The equation of state of the mass-imbalanced Hubbard model on a chain with triangles and four sites per cell

Spin-½ electrons move on an infinite one-dimensional lattice with sites A, B, C and D in each cell. Each cell's bonds, with the far end's cell offset in brackets, are of four types:
  α: A–B, B–A(1)
  β: A–D
  γ: C–D
  δ: B–B(1)
Coordination numbers are 3 for A, 4 for B, 1 for C, and 2 for D.

  H = Σ_bonds [−t↑ T↑_ij − t↓ T↓_ij] + Σ_sites U d_i,

with T↑_ij = c†_i↑ c_j↑ + h.c., T↓_ij = c†_i↓ c_j↓ + h.c., n_i = n_i↑ + n_i↓ and d_i = n_i↑ n_i↓. Here t↑ = 1, t↓ = 0.6 and U = 16. Let e(n) be the ground-state energy per site at n electrons per site. What do bounds on it prove about the chemical potential, the charge gap at n = 3/4 and phase separation?

Bounds are rounded outwards (lower ones down, upper ones up), and the lines' intercepts down. Percentages come from the printed numbers.

Lower bounds come from Anderson's argument. In a symmetry-averaged state equivalent terms have equal means, so one cell of H − μ Σ n_i has the same mean as any cluster operator h with the same total coefficient for each type of term. That mean is at least the lowest level of h over all particle numbers, or the sum of these if several clusters share h. The coefficients are optimized on the sites B0 A1 B1 D1 (I) and A0 B0 C0 D0 (II), and then on B0 A1 B1 C1 D1 A2 B2, there with T_ij and S_i·S_j allowed on further pairs (T_ij = Σ_σ (c†_iσ c_jσ + h.c.) and S_i the spin at i), in 4 s a point. Sites are named by position, so B1 is site B of cell 1. Upper bounds are from matrix-product states of bond dimension up to 56. The gap between the two is given relative to the energy that the upper bound gains over uncorrelated sites, filled at random so as to minimize just the on-site terms.

At n = 3/4, with sites numbered from 1 as listed, the coefficients on four sites, at μ = 0.9, round to
  h on I = −1.13(T↓_12 + T↓_23)/2 − 0.55 T↓_24 − 0.6 T↓_13 − 1.92(T↑_12 + T↑_23)/2 − 0.74 T↑_24 − T↑_13 + 14.71 d_2 + 15.77(d_1 + d_3)/2 + 3.91 d_4 − 0.82 n_2 − 0.9(n_1 + n_3)/2 − 0.02 n_4.
  h on II = −0.07 T↓_12 − 0.05 T↓_14 − 0.6 T↓_34 − 0.08 T↑_12 − 0.26 T↑_14 − T↑_34 + 1.29 d_1 + 0.23 d_2 + 16 d_3 + 12.09 d_4 − 0.08 n_1 − 0.9 n_3 − 0.88 n_4.
With 0, 1, 2, … electrons the lowest levels are about 0.00, −2.61, −3.345, −3.342, −2.40, 1.67, 8.29, 16.73, 30.91 on I; 0.00, −1.91, −2.110, −2.118, −2.099, −1.84, −0.61, 10.55, 25.89 on II. The proved minima give e ≥ [−3.3446 − 2.1182 + 0.9 × 3]/4 ≥ −0.691. A separate certificate, not shown, has less rounded coefficients, and its own minima over all particle numbers give −0.690.

The table's other lower bounds, including all those on 7 sites, come from separate certificates that are not shown. Unless stated otherwise, what follows uses the better lower bound in each row. Each certificate holds at every density, as a line of slope μ below e(n).
n | lower bound, 4 sites | lower bound, 7 sites | upper bound | uncorrelated sites | gap | the better bound's line
1/4 | −0.642 | −0.546 | −0.532 | 0 | 2.6% | −0.218 − 1.314n
1/2 | −0.822 | −0.725 | −0.691 | 0 | 4.9% | −0.768 + 0.085n
3/4 | −0.690 | −0.577 | −0.531 | 0 | 8.7% | −1.362 + 1.046n
1 | −0.172 | −0.124 | −0.116 | 0 | 6.9% | −7.43 + 7.306n
5/4 | 3.323 | 3.435 | 3.497 | 4.000 | 12% | −15.199 + 14.907n
3/2 | 7.211 | 7.293 | 7.417 | 8.000 | 21% | −17.105 + 16.265n
7/4 | 11.521 | 11.527 | 11.625 | 12.000 | 26% | −19.66 + 17.821n
Exactly, e(0) = 0 and e(2) = 16.

Since e is convex, its slopes on either side of n lie between those of any chords to a lower and a higher density. The best chords give:
  n = 1/4: μ ≥ (−0.546 − 0)/0.25 ≥ −2.19 and μ ≤ (−0.691 + 0.546)/0.25 ≤ −0.58
  n = 1/2: μ ≥ (−0.725 + 0.532)/0.25 ≥ −0.78 and μ ≤ (−0.531 + 0.725)/0.25 ≤ 0.78
  n = 3/4: μ ≥ (−0.577 + 0.691)/0.25 ≥ 0.45 and μ ≤ (−0.116 + 0.577)/0.25 ≤ 1.85
  n = 1: μ ≥ (−0.124 + 0.531)/0.25 ≥ 1.62 and μ ≤ (3.497 + 0.124)/0.25 ≤ 14.49
  n = 5/4: μ ≥ (3.435 + 0.116)/0.25 ≥ 14.20 and μ ≤ (7.417 − 3.435)/0.25 ≤ 15.93
  n = 3/2: μ ≥ (7.293 − 3.497)/0.25 ≥ 15.18 and μ ≤ (11.625 − 7.293)/0.25 ≤ 17.33
  n = 7/4: μ ≥ (11.527 − 7.417)/0.25 ≥ 16.44 and μ ≤ (16 − 11.527)/0.25 ≤ 17.90
The charge gap at n = 3/4, the jump of the slope, is at most 1.85 − 0.45 = 1.4. Chords cannot show that it is positive.

If two densities coexist, e is linear between them. That rules out these pairs, and any that enclose them:
  0 and 1/2: mixed with weights 1/2 and 1/2, they have energy at least −0.363, but e(1/4) ≤ −0.532;
  1/4 and 3/4: mixed with weights 1/2 and 1/2, they have energy at least −0.562, but e(1/2) ≤ −0.691;
  1/2 and 1: mixed with weights 1/2 and 1/2, they have energy at least −0.425, but e(3/4) ≤ −0.531;
  3/4 and 5/4: mixed with weights 1/2 and 1/2, they have energy at least 1.429, but e(1) ≤ −0.116;
  1 and 3/2: mixed with weights 1/2 and 1/2, they have energy at least 3.584, but e(5/4) ≤ 3.497;
  5/4 and 7/4: mixed with weights 1/2 and 1/2, they have energy at least 7.481, but e(3/2) ≤ 7.417;
  3/2 and 2: mixed with weights 1/2 and 1/2, they have energy at least 11.646, but e(7/4) ≤ 11.625.

At a given μ the density minimizes e − μn. A line a + sn and a trial value Φ of e − μn then require a + (s − μ)n ≤ Φ.
  At μ = 2.5 the state with n = 1 reaches −2.616, so n ≥ (−2.616 + 1.362)/(1.046 − 2.5) ≥ 0.86 and n ≤ (−2.616 + 7.430)/(7.306 − 2.5) ≤ 1.01.
  At μ = 6.5 the state with n = 1 reaches −6.616, so n ≥ (−6.616 + 1.362)/(1.046 − 6.5) ≥ 0.96 and n ≤ (−6.616 + 7.430)/(7.306 − 6.5) ≤ 1.01.
  At μ = 10 the state with n = 1 reaches −10.116, so n ≥ (−10.116 + 7.430)/(7.306 − 10) ≥ 0.99 and n ≤ (−10.116 + 15.199)/(14.907 − 10) ≤ 1.04.
  At μ = 14 the state with n = 1 reaches −14.116, so n ≥ (−14.116 + 7.430)/(7.306 − 14) ≥ 0.99 and n ≤ (−14.116 + 15.199)/(14.907 − 14) ≤ 1.20.